Lowest energy at 2/3 flux quantum per cell in an oblique lattice with plane group p1

A spinless charge in the infinite plane has H = (−i∇ − A)² + V, with

V = −0.05 C₁ + 0.05 C₂ − 0.05 C₃
C₁ = cos x
C₂ = sin y
C₃ = cos(x + y)

The coordinates are the phases bᵢ·r of the cell's reciprocal basis, so ∇² = ∂x² + 0.5∂x∂y + 1.5∂y², with energies in units of ħ²b₁²/2m. Reciprocal vectors G = (h, j) have integer entries, and |G|² = h² + 0.5hj + 1.5j². Lengths are in units of 1/b₁. The field B = curl A is uniform, and B times the cell's area is 2π × 2/3. Bound the bottom E₀ of the spectrum.

Bounds are rounded outwards (lower ones down, upper ones up) unless marked ≈, and the factors exp(−X/2) and √(1 − exp(−X)) below are rounded up. Percentages come from the printed numbers.

The cell's area is 4π²/√1.4375, so B ≈ 0.12721338, and without V the Landau levels are (2n + 1)B. Term by term V ≥ −(0.05×1 + 0.05×1 + 0.05×1) = −0.15, and subdividing the cell proves V ≥ v = −0.13. Hence E₀ ≥ B + v ≥ −0.0028. By the diamagnetic inequality, E₀ is also at least its value with no field, which plane waves put above −0.0025. To mix the two, let K = (−i∇ − A)² ≥ B and write H = 0.9K + (0.1K + V). The bracket is at least the bottom of −0.1∇² + V, which plane waves put above −0.0241. So E₀ ≥ 0.9B − 0.0241 ≥ 0.0903, better than either.

Let P project on the lowest Landau level. It turns a wave exp(iG·r) into exp(−X/2) times a unitary, with X = |G|²/2B. These are the waves of V and V²:

wave | G² | sum of coefficients' sizes ≤ | X | exp(−X/2) ≤
C₁ | 1 | 1 | 3.93 | 0.141
C₂ | 1.5 | 1 | 5.90 | 0.053
C₃ | 3 | 1 | 11.8 | 0.003
C₄ = sin x | 1 | 1 | 3.93 | 0.141
C₅ = cos y | 1.5 | 1 | 5.90 | 0.053
C₆ = sin(x − y) | 2 | 1 | 7.86 | 0.020
C₇ = sin(x + y) | 3 | 1 | 11.8 | 0.003
C₈ = cos 2x | 4 | 1 | 15.7 | 0.001
C₉ = cos 2y | 6 | 1 | 23.6 | 0.001
C₁₀ = cos(2x + y) | 6.5 | 1 | 25.5 | 0.001
C₁₁ = sin(x + 2y) | 8 | 1 | 31.4 | 0.001
C₁₂ = cos(2x + 2y) | 12 | 1 | 47.2 | 0.001

So ‖PVP‖ ≤ 0.05×0.141 + 0.05×0.053 + 0.05×0.003 = 0.00985. Each wave leaks out of the level with amplitude √(1 − exp(−X)), so the squared coupling to higher levels is at most (0.05×0.991 + 0.05×0.999 + 0.05×1)² ≤ 0.02236. It's also at most ‖PV²P‖, and
V² = 0.00375 + 0.0025 C₄ + 0.0025 C₅ + 0.0025 C₆ − 0.0025 C₇ + 0.00125 C₈ − 0.00125 C₉ + 0.0025 C₁₀ − 0.0025 C₁₁ + 0.00125 C₁₂
makes that at most 0.00375 + 0.0025×0.141 + 0.0025×0.053 + 0.0025×0.02 + 0.0025×0.003 + 0.00125×0.001 + 0.00125×0.001 + 0.0025×0.001 + 0.0025×0.001 + 0.00125×0.001 ≤ 0.00431. The two blocks of H are at least B − 0.00985 ≥ 0.11736 and 3B + v ≥ 0.25164. The 2×2 matrix with that diagonal and squared coupling 0.00431 gives E₀ ≥ 0.0905, the best so far. From above, the level's Gaussian state damps each wave by exp(−X). Centred at (0, 3/2)π, where C₁ ≈ 1.00, C₂ ≈ −1.00 and C₃ ≈ 0, it gives E₀ ≤ 0.1261.

The unitaries for (1, 0) and (0, 1) commute up to exp(±2πi × 3/2), so they reduce to 2×2 clock and shift matrices, times phases exp(iθ₁) and exp(iθ₂). Now let P keep N levels. At each θ, Ritz's method gives an upper bound. Any E < (2N + 1)B + v is a lower one if no eigenvalue falls below it on subtracting [PV²P − (PVP)²]/[(2N + 1)B + v − E] (Schur). The best state's energy is stationary in θ, so a grid of half-spacing δ misses it by at most ½Σ|V(G)|(|h| + |j|)²δ² ≈ 0.150δ², an allowance that the lower bounds include.

N | (2N + 1)B + v | E₀ ≥ | E₀ ≤ | width/(B − E₀) | allowance for θ | time
1 | 0.25 | 0.0955 | 0.1198 | 235% | 0.00013 | 0.4 s
2 | 0.51 | 0.1102 | 0.1198 | 93% | 0.00013 | 0.5 s
4 | 1.01 | 0.1152 | 0.1188 | 35% | 1.4×10⁻⁵ | 0.8 s
8 | 2.03 | 0.11663 | 0.11746 | 8.0% | 1.4×10⁻⁵ | 0.8 s
32 | 8.14 | 0.1168911 | 0.1168928 | 0.016% | 1.6×10⁻⁶ | 8.2 s

So 0.1168911 ≤ E₀ ≤ 0.1168928, and the lattice lowers the energy by between 0.0103205 and 0.0103223. The lowest level's upper bound alone finds 72% of the proved 0.0103205. At other fields:

flux quanta | B | E₀ | B − E₀
0 | 0 | [−0.0025, −0.0024] | [0.0024, 0.0025]
2/3 | 0.12721338 | [0.1168911, 0.1168928] | [0.0103205, 0.0103223]
1 | 0.19082 | [0.1685, 0.1686] | [0.0222, 0.0224]
2 | 0.38164 | [0.3480, 0.3481] | [0.0335, 0.0337]